Young-diagram inequalities for an SU(3) strip with three sites, two squares and one octagon per cell

For each n ∈ ℤ, the sites aₙ, bₙ and cₙ have three states (colours), P swaps two sites, and

H = Σₙ [P(aₙ, cₙ) + P(cₙ, aₙ₊₂) + P(aₙ, aₙ₊₁) + P(bₙ, cₙ₊₁) + P(cₙ, bₙ₊₁)].

Bound the ground-state energy per cell, e, in exact rationals.

Bounds and percentage ranges are rounded outwards (lower ends down, upper ends up), but values after ≈ are rounded to the nearest. The gap and percentages come from the printed bounds.

Averaged over n, let x = ⟨P(aₙ, cₙ) + P(cₙ, aₙ₊₂)⟩/2, y = ⟨P(aₙ, aₙ₊₁)⟩ and z = ⟨P(bₙ, cₙ₊₁) + P(cₙ, bₙ₊₁)⟩/2, so that e = 2x + y + 2z. A block here is two groups of sites, with one coupling inside each and one between them. The sum P(A) of all swaps in a group equals Σ(column − row) over the boxes of its Young diagram, which has at most three rows and is written by row lengths. The swaps across are P(A; B) = P(A ∪ B) − P(A) − P(B), and α⊗β → γ gives the diagrams of A, B and A ∪ B. A block's lowest level, averaged over its images under the lattice's symmetries, is a linear inequality on the means, and a linear program combines these.

Single bonds give x ≥ −1, y ≥ −1 and z ≥ −1, so e ≥ −2 − 1 − 2 = −5. Such blocks of three gain nothing in x, y and z alone.

Blocks of four sites:
- P(c₁, c₃; b₂, a₃) is least for [11]⊗[2] → [211], at −2 + 1 − 1 = −2, tied with [2]⊗[11] → [211] and [2]⊗[2] → [22], so x + z ≥ −1 (the last optimum had −2).
Then e = 2(x + z) + y ≥ −2 − 1 = −3. An optimal point is x = 0, y = −1, z = −1. Such blocks of five or six gain nothing in x, y and z alone.

Bring in the uncoupled p = ⟨P(cₙ, cₙ₊₂)⟩, which must cancel in the end:
- P(a₁, a₃; c₁, a₂) is least for [11]⊗[2] → [211], at −2 + 1 − 1 = −2, tied with [2]⊗[11] → [211] and [2]⊗[2] → [22], so x + y ≥ −1.
- P(c₁, b₂, a₃, b₄; c₃) is least for [22]⊗[1] → [221], at −2 − 0 = −2, tied with [31]⊗[1] → [311], so x + 2z + p ≥ −2.
- 2P(c₁, c₃; b₂) − P(c₁, c₃) is least for [11]⊗[1] → [111], at 2(−3 + 1) − (−1) = −3, tied with [2]⊗[1] → [21], so 4z − p ≥ −3.
Then e = (x + y) + (4/5)(x + z) + (1/5)(x + 2z + p) + (1/5)(4z − p) ≥ −1 − 4/5 − 2/5 − 3/5 = −14/5 = −2.8. An optimal point is x = −1/5, y = −4/5, z = −4/5, p = −1/5.

All two-group blocks of up to six among nine consecutive sites (ordered a₁, b₁, c₁, a₂, …), with 18 unknowns, stay at −14/5. The uncoupled p was picked with hindsight, by trying subsets of the means in this program's certificate.

From above, take products of antisymmetrized blocks. A swap is −1 inside one, and between blocks its mean is the chance of equal colours. Periods of 1, 2, 3 and 4 cells were searched.
- Single sites, repeated every two cells: give colour 1 to a₁, b₁, b₂, colour 2 to c₁, a₂ and colour 3 to c₂. Then x = 0, y = 0 and z = 0, so e ≤ 0.
- Pairs, repeated every three cells: antisymmetrize b₁c₂ in colours {1, 2}, c₁b₂ in colours {1, 2} and a₂a₃ in colours {1, 2}; give colour 3 to a₁, b₃, c₃. Then x = (4×0 + 2×1/2)/6 = 1/6, y = (2×0 − 1)/3 = −1/3 and z = (−2×1 + 4×0)/6 = −1/3, so e ≤ −2/3 ≈ −0.6667.
- Up to three sites, repeated every cell: antisymmetrize a₁c₁b₂ in a singlet. Then x = (−1 + 1/3)/2 = −1/3, y = 1/3 and z = (−1 + 1/3)/2 = −1/3, so e ≤ −1.

Numerically, weighted clusters of 9 sites certify e ≥ −2.514 (0.4 s for the best cluster tried), and a matrix-product state of bond dimension 32 certifies e ≤ −1.858 (5 s). The gap between the rational bounds −14/5 and −1 is 1.80, about 51% of the best upper bound's depth below the infinite-temperature energy of 5/3. By the numerical bounds, the rational lower bound's own error is 15 to 53% of that gap.

The matrix-product state has x = −0.259, y = −0.297, z = −0.522 and p = 0.335 (uncertified).

With coupling J on the z bonds, e = 2x + y + 2Jz. Leaving out the uncoupled pairs, the inequalities above give:

J | optimal x, y, z | e ≥
0 to 1/2 | −1, 0, 0 | −2
1/2 to 4 | 0, −1, −1 | −1 − 2J